The best shape of cluster for the pair-hopping model on a two-dimensional net with four-rings, hexagons and three sites per cell at n = 8/9

Spin-½ electrons move on an infinite two-dimensional lattice with sites A, B and C in each cell. Each cell's bonds, with the far end's cell offset in brackets, are of three types:
  α: A–C, C–A(1,0)
  β: B–C, B–C(1,0)
  γ: B–C(0,1)
Coordination numbers are 2 for A, 3 for B, and 5 for C.

  H = Σ_bonds [−t T_ij − W P_ij],

with T_ij = Σ_σ (c†_iσ c_jσ + h.c.), n_i = n_i↑ + n_i↓ and P_ij = c†_i↑ c†_i↓ c_j↓ c_j↑ + h.c. Here t = 1 and W = 2. There are n = 8/9 electrons per site, or 8/3 per cell, and e is the ground-state energy per site.

Which of these clusters of six sites gives the highest lower bound on e? Sites are named by position, so B10 is site B of cell (1,0).
  (a) B00 B01 C01 A02 C02 C10
  (b) A00 B00 C00 B10 C10 C11
  (c) A00 B00 C00 C01 C10 A20
  (d) B01 C01 B10 C11 A21 C21
  (e) B00 C00 A01 C01 A10 A11
  (f) B01 B10 A11 B11 C11 A21
  (g) B00 C01 B10 C10 A11 C11
  (h) B01 C01 B10 A11 C11 A21
  (i) B00 B01 C01 B10 A11 C11

Bounds are rounded outwards (lower ones down, upper ones up). Gaps come from the printed numbers.

Averaging a ground state over the lattice's symmetries keeps its energy and gives equivalent terms equal means. So if a cluster operator h has the same total coefficient, for each type of term, as one cell of H − μ Σ n_i, then 3e − (8/3)μ = ⟨h⟩, which is at least the lowest level λ of h over all sectors of particle number and Sᶻ. Each bound has its own best μ, and a cluster's means refer to a mixture of the lowest states of h with the right density. A cell has two α bonds, two β bonds and one γ bond, so with the sites numbered as listed, equal weights are:
cluster | bonds | shape | weight of a bond (α, β, γ) | of a site (A, B, C)
(a) | α 45, β 16 23, γ 13 25 | path | 2, 1, 1/2 | 1, 1/2, 1/3
(b) | α 13, β 23 25 45, γ 46 | path | 2, 2/3, 1 | 1, 1/2, 1/3
(c) | α 13 56, β 23 25, γ 24 | tree | 1, 1, 1 | 1/2, 1, 1/3
(d) | α 45 56, β 12 14, γ 34 | tree | 1, 1, 1 | 1, 1/2, 1/3
(e) | α 25 34 46, β 12, γ 14 | tree | 2/3, 2, 1 | 1/3, 1, 1/2
(f) | α 35 56, β 15 45, γ 25 | star | 1, 1, 1 | 1/2, 1/3, 1
(g) | α 25 56, β 14 34, γ 12 36 | 6-ring | 1, 1, 1/2 | 1, 1/2, 1/3
(h) | α 24 45 56, β 12 15, γ 35 | 4-ring, two dangling sites | 2/3, 1, 1 | 1/2, 1/2, 1/2
(i) | α 35 56, β 23 26, γ 13 46 | 4-ring, two dangling sites | 1, 1, 1/2 | 1, 1/3, 1/2

Upper bounds come from trial states. Uncorrelated sites, filled at random, have energy 0. A BCS state (on-site pair amplitudes up to 0.44) gives e ≤ −2.1673. Separate strips holding 9/10 of the bonds, in matrix-product states of bond dimension 120, give e ≤ −2.1409. A gap is the distance from a lower bound to −2.1673, relative to the energy 2.1673 gained over the uncorrelated sites.

Each bound is at its best μ. N lists the particle numbers in one optimal mixture, with uncertified probabilities.
cluster | equal weights | optimized weights | gap | N | seconds
(a) | −4.1505 | −4.1218 | 90% | 4 (0.07), 6 (0.93) | 0.4
(b) | −3.9193 | −3.6602 | 69% | 4 (0.24), 6 (0.76) | 0.5
(c) | −3.3978 | −3.3934 | 57% | 4 (0.15), 6 (0.85) | 0.2
(d) | −3.3990 | −2.9754 | 37% | 4 (0.23), 6 (0.77) | 0.4
(e) | −3.3333 | −3.2415 | 50% | 4 (0.41), 6 (0.59) | 0.3
(f) | −2.5319 | −2.5319 | 17% | 4 (0.38), 6 (0.62) | 0.3
(g) | −3.2441 | −3.2437 | 50% | 4 (0.19), 6 (0.81) | 0.3
(h) | −2.8643 | −2.7023 | 25% | 4 (0.33), 6 (0.67) | 0.5
(i) | −2.8440 | −2.8360 | 31% | 4 (0.32), 6 (0.68) | 0.3

Cluster (f) is best either way. More bonds do not settle it: (g) has 6, against 5 in (f). Reweighting helps (d) most, by 0.4236.

The weights of (a), at μ = −3.85, round to
  h = −2 T_45 − 0.39 T_16 − 1.61 T_23 − 0.28 T_13 − 0.72 T_25 − 4 P_45 − 0.77 P_16 − 3.23 P_23 − 0.42 P_13 − 1.58 P_25 + 3.85 n_4 + 0.75 n_1 + 3.1 n_2 + 1.53 n_3 + 1.95 n_5 + 0.37 n_6.
With 0, 1, 2, … electrons the lowest levels are about 0.00, 0.06, −1.75, −1.63, −2.098, −1.83, −2.099, −0.64, 0.36, 6.29, 10.29, 17.88, 23.10. The proved minimum gives e ≥ [−2.0987 − 3.85 × 8/3]/3 ≥ −4.1218.

The weights of (h), at μ = −0.41, round to
  h = −0.28 T_24 − 0.93 T_45 − 0.79 T_56 − 0.53 T_12 − 1.47 T_15 − T_35 + 0.06 P_24 − 2.16 P_45 − 1.9 P_56 − 0.66 P_12 − 3.34 P_15 − 2 P_35 + 0.21 n_4 + 0.2 n_6 + 0.29 n_1 + 0.12 n_3 + 0.1 n_2 + 0.31 n_5.
The levels are about 0.00, −1.95, −6.30, −6.37, −7.014, −6.68, −7.013, −6.31, −6.35, −5.25, −4.93, −0.02, 2.46. The proved minimum gives e ≥ [−7.0145 − 0.41 × 8/3]/3 ≥ −2.7027. A separate certificate, not shown, has less rounded coefficients, and its own minimum over all particle numbers gives −2.7023.

For (f), at μ = −0.355, h is the sum over rows of the coefficient times the average of the operators.
operators | equal share | mean at equal shares (uncertified) | optimized coefficient, rounded
n_i on B, total 0.355:
  n_1, n_4 | 2/3 | 0.88 | 0.237
  n_2 | 1/3 | 0.88 | 0.118
The terms that leave no choice add −2(T_35 + T_56)/2 − 2(T_15 + T_45)/2 − T_25 − 4(P_35 + P_56)/2 − 4(P_15 + P_45)/2 − 2 P_25 + 0.355(n_3 + n_6)/2 + 0.355 n_5.
The levels are about 0.00, −1.99, −6.01, −5.65, −6.649, −6.01, −6.649, −5.73, −6.09, −4.82, −4.89, −0.36, 2.13. The proved minimum gives e ≥ [−6.6490 − 0.355 × 8/3]/3 ≥ −2.5319.

The gap 0.3646 of (f) splits among the terms of H by the difference of their uncertified means:
term | coefficient per site | mean in the bound | in the best trial state | part of the gap
T_ij on α bonds | −2/3 | 0.6021 | 0.6012 | 0.001
T_ij on β bonds | −2/3 | 0.6055 | 0.5084 | 0.065
T_ij on γ bonds | −1/3 | 0.6055 | 0.5499 | 0.019
P_ij on α bonds | −4/3 | 0.4547 | 0.3811 | 0.098
P_ij on β bonds | −4/3 | 0.4593 | 0.3663 | 0.124
P_ij on γ bonds | −2/3 | 0.4593 | 0.3718 | 0.058

Two shapes can share H, each adding its own λ. Pairing (f) with (a), (b), (c), (d), (e), (g), (h) or (i) gains nothing at this precision.

Result: −2.5319 ≤ e ≤ −2.1673, a gap of 17%. The lower bound comes from cluster (f), as worked above.

With W set to zero, the optimized bounds become (a) −2.5967, (b) −2.3851, (c) −2.2143, (d) −1.9915, (e) −2.1335, (f) −1.4908, (g) −2.1604, (h) −1.6997 and (i) −1.7078, so the lead is unchanged.